Band bottom of a body-centred orthorhombic array of antidots with space group Imma

A particle in the infinite continuum has H = −∇²/(4π²) + V. The cell is spanned by perpendicular vectors of lengths 1, 1.25 and 1.5, with the extra translation (1/2, 1/2, 1/2). With centres in fractional coordinates, V = 2.5 in balls of radius 0.15 centred at (0, 1/4, 1/4) and (0, 3/4, 3/4); V = 2.5 in balls of radius 0.1 centred at (0, 0, 0) and (0, 1/2, 0); and V = 0 elsewhere. Bound its least energy E₀.

Bounds are rounded outwards (lower ones down, upper ones up), and each term in a sum's upper bound is rounded up. Percentage widths come from the printed numbers.

The balls fill f = 4×(4π/3)×0.15³/1.875 ≈ 0.030159 and 4×(4π/3)×0.1³/1.875 ≈ 0.008936 of the cell. So ⟨V⟩ ≈ 0.097738, its variance is σ² ≈ 0.2348, and 0 ≤ E₀ ≤ 0.0978. Wave vectors are listed in the reciprocal basis, so exp(2πi G·r) is periodic for integers G = (h, j, l) with h + j + l even, and |G|² = h² + 0.64j² + (4/9)l². The ground state is periodic, and every wave but the constant has kinetic energy t = |G|² ≥ 244/225. Temple's bound is ⟨V⟩ − σ²/(244/225 − ⟨V⟩) ≥ −0.141, no better than min V. Capping all those t at 244/225 lowers H to 244/225 + V minus 244/225 times the projector on the constant. So E is a lower bound if 244/225 + V − E is positive, with harmonic mean at least 244/225. At E = 0.0298 that mean is 1/(0.030159/(244/225 + 2.4702) + 0.008936/(244/225 + 2.4702) + 0.960905/(244/225 − 0.0298)) ≈ 1.08446.

The Fourier coefficients are V(G) = Σ V f F S, where F = 3(sin x − x cos x)/x³ at x = 2π|G| × radius, and S is the mean of exp(−2πi G·r) over the centres. Let w sum |V(G)|² over a set of equivalent G, so that by Parseval the w total σ². Among the first shells, it vanishes for (1, 1, 0) and (1, 1, 2). Off the constant, H ≥ t, so by the Schur complement any E below 244/225 with Σ w/(t − E) ≤ ⟨V⟩ − E is a lower bound. Try E = 0.027, with F and w calculated from unrounded values:

G | count | t | x | F | S | w | w/(t − 0.027) ≤
(0, 1, 1) | 4 | 244/225 | 0.98, 0.65 | 0.907, 0.958 | −1, 0 | 0.01870 | 0.01769
(1, 0, 1) | 4 | 13/9 | 1.13, 0.76 | 0.877, 0.944 | 0, 1 | 0.00178 | 0.00126
(0, 0, 2) | 2 | 16/9 | 1.26, 0.84 | 0.851, 0.932 | −1, 1 | 0.00376 | 0.00215
(0, 2, 0) | 2 | 2.56 | 1.51, 1.01 | 0.790, 0.903 | −1, 1 | 0.00311 | 0.00123
(2, 0, 0) | 2 | 4 | 1.88, 1.26 | 0.687, 0.851 | 1, 1 | 0.01002 | 0.00253
(1, 2, 1) | 8 | 901/225 | 1.89, 1.26 | 0.687, 0.851 | 0, 1 | 0.00289 | 0.00073

The remaining 0.19454, or 83% of σ², has t ≥ 976/225 and adds at most 0.04513. The total, 0.07072, is under ⟨V⟩ − E ≥ 0.07073, so E₀ ≥ 0.027, which is worse than 0.0298.

Now keep all waves below t = Λ, and write [g] for a function's matrix in them. Schur's bound subtracts ([V²] − [V]²)/(Λ − E) from [V]. Capping the kinetic energy at Λ replaces [V] by [1/(Λ + V − E)]⁻¹ − Λ + E, since a positive g is at least [1/g]⁻¹. Either way, E is a lower bound if t plus that matrix has no eigenvalue below E.

waves | Λ | Ritz (upper) | Schur | capped | width/(⟨V⟩ − E₀) | time
1 | 1.08 | 0.098 | −0.101 | 0.029 | 226% | 3 ms
15 | 2.56 | 0.081 | 0.014 | 0.047 | 111% | 3 ms
55 | 52/9 | 0.072 | 0.056 | 0.059 | 43% | 8 ms
143 | 11.4 | 0.0684 | 0.0639 | 0.0644 | 13% | 24 ms
387 | 21.9 | 0.0675 | 0.0658 | 0.0659 | 5.2% | 0.2 s
981 | 40.3 | 0.06716 | 0.06651 | 0.06653 | 2.1% | 2.0 s

So 0.06653 ≤ E₀ ≤ 0.06716. The table's percentages take ⟨V⟩ − E₀ as 0.030578. From 143 waves on, the width falls about as Λ^−1.5. The Ritz state has kinetic energy 0.021, and 1.3% and 0.59% of its weight in the two sets of balls, which fill 3.0% and 0.89%.

Second-order perturbation theory has Σw/t ≈ 0.01724 + 0.00123 + 0.00212 + 0.00121 + 0.00251 + 0.00072, plus at most 0.04485. Its energy, in [0.0278, 0.0728], isn't placed on either side of E₀ by these bounds.

At other strengths:

V scaled by | ⟨V⟩ | capped, one wave | E₀ from 387 waves
−1 | −0.0977 | −1.4869 | [−0.1856, −0.1789]
0.25 | 0.0244 | 0.0156 | [0.02179, 0.02195]
1 | 0.0977 | 0.0298 | [0.0659, 0.0675]
4 | 0.3910 | 0.0383 | [0.1346, 0.1439]